An exciton in one subband of a thick well in a magnetic field

The attraction v is the mean of 1/√(r² + z²) over a Gaussian separation z with standard deviation w = 2. In excitonic units the relative motion in the continuum plane has H = −½∇² + V, with V = −v + 0.0078125r² for equal masses and zero pseudomomentum in a field B = 0.25. Enclose E, the lowest level with angular momentum m = 1.

Bounds are rounded outwards (lower ones down, upper ones up), and coefficients so as to lower each tangent and raise the parabola. Gaps and percentages come from the printed numbers.

On radial functions, with measure r dr, H = −½(d²/dr² + (1/r)d/dr) + 0.5/r² + V. Near 0, v ≈ 0.3989 ln(4.239/r), and far out v ≈ 1/r − 2/r³. Since V ≥ −1/r, the Coulomb level with no nodes, n = 3/2, gives E ≥ −1²/(2·1.5²) = −2/9. V is convex in 1/r, so it lies above its tangent at r = 2.5, 0.0679 − 0.8845/r. Hence E ≥ 0.0679 − 0.8845²/(2·1.5²) ≥ −0.106. V is concave in r², so it lies below the parabola −0.3877 + 0.0188r² that touches at r = 3.2. Its frequency is ω = √0.0376, so E ≤ −0.3877 + 2ω ≤ 0.0002.

The positive function ψ = r (r + 12)^(25.2) exp(−2.31r) has
  Hψ/ψ = V − 2.66805 + 0.315/r + 61.362/(r + 12) − 304.92/(r + 12)².
Interval arithmetic shows that this exceeds −0.05 everywhere, so by Barta's theorem E does too.
Some values, each from the unrounded v:
r | r·v | V | tangent | parabola | Hψ/ψ
0.09 | 0.138 | −1.54 | −9.76 | −0.388 | 2.28
0.3 | 0.319 | −1.06 | −2.88 | −0.386 | 0.294
0.7 | 0.519 | −0.737 | −1.20 | −0.378 | −0.0141
1 | 0.614 | −0.606 | −0.817 | −0.369 | −0.0435
2 | 0.790 | −0.364 | −0.374 | −0.313 | −0.0468
3 | 0.870 | −0.220 | −0.227 | −0.219 | −0.0472
4 | 0.913 | −0.103 | −0.153 | −0.0869 | −0.0486
7 | 0.965 | 0.245 | −0.0585 | 0.534 | 0.00684
10 | 0.982 | 0.683 | −0.0206 | 1.49 | 0.206

Temple's E ≥ ⟨H⟩ − variance/(ρ − ⟨H⟩) needs a floor ρ under all but one level of m = 1. The tangent at r = 3.9, with n = 5/2, gives 0.3226 − 1.705²/(2·2.5²) ≥ 0.09. Counting nodes in a staircase below V gives ρ = 0.254. The trial φ = r (1 + 0.86r)exp(−0.86r) has Hφ = r (1.4792 − 0.318028r)exp(−0.86r) + Vφ, so ⟨H⟩ ≈ 0.1849 − 0.3178 + 0.0924 = −0.0405, the first term being kinetic, with variance 0.00244. Subtracting 0.00244/0.295 gives E ≥ −0.0488.

Lehmann's and Ritz's bounds from r (1 + αr)exp(−αr), with a geometric sequence of α chosen afresh in each row. The moments (uncertified) are Ritz's, and the variance is that of the mixture with the highest Temple bound. Gaps are relative to the last ⟨v⟩.
functions | first α | ratio | ⟨r⟩ | ⟨v⟩ | variance | lower | upper | gap/⟨v⟩ | seconds, given the α
1 | 0.86 | – | 3.14 | 0.318 | 0.0024 | −0.0488 | −0.0404 | 0.026 | 0.01
2 | 1 | 1.2 | 3.01 | 0.325 | 7.8e-4 | −0.0467 | −0.0440 | 0.0083 | 0.01
3 | 0.75 | 1.2 | 2.97 | 0.326 | 3.7e-4 | −0.04588 | −0.04501 | 0.0027 | 0.01
5 | 0.9 | 1.2 | 2.96 | 0.326 | 2.8e-5 | −0.045303 | −0.045241 | 1.9e-4 | 0.02
8 | 0.6 | 1.2 | 2.96 | 0.326 | 2.3e-6 | −0.0452591 | −0.0452561 | 9.2e-6 | 0.03
12 | 0.7 | 1.2 | 2.96 | 0.326 | 5.1e-8 | −0.04525671 | −0.04525655 | 4.9e-7 | 0.04

So −0.04525671 ≤ E ≤ −0.04525655. Half of the variance comes from r < 6.7 with one function, and from r < 5.8 with 12. Relative to ⟨v⟩, the earlier lower bounds fall short of the best upper one by 54% (Coulomb), 19% (tangent) and 1.5% (Barta).

Varying w:
w | tangent | parabola | lower | upper
0.7 | −0.1659 | −0.0325 | −0.11496 | −0.11493
1.4 | −0.1318 | −0.0152 | −0.07313 | −0.07311
2 | −0.106 | 0.0002 | −0.04526 | −0.04525
2.8 | −0.0784 | 0.0188 | −0.01616 | −0.01613
5.6 | −0.016 | 0.0666 | 0.04741 | 0.04744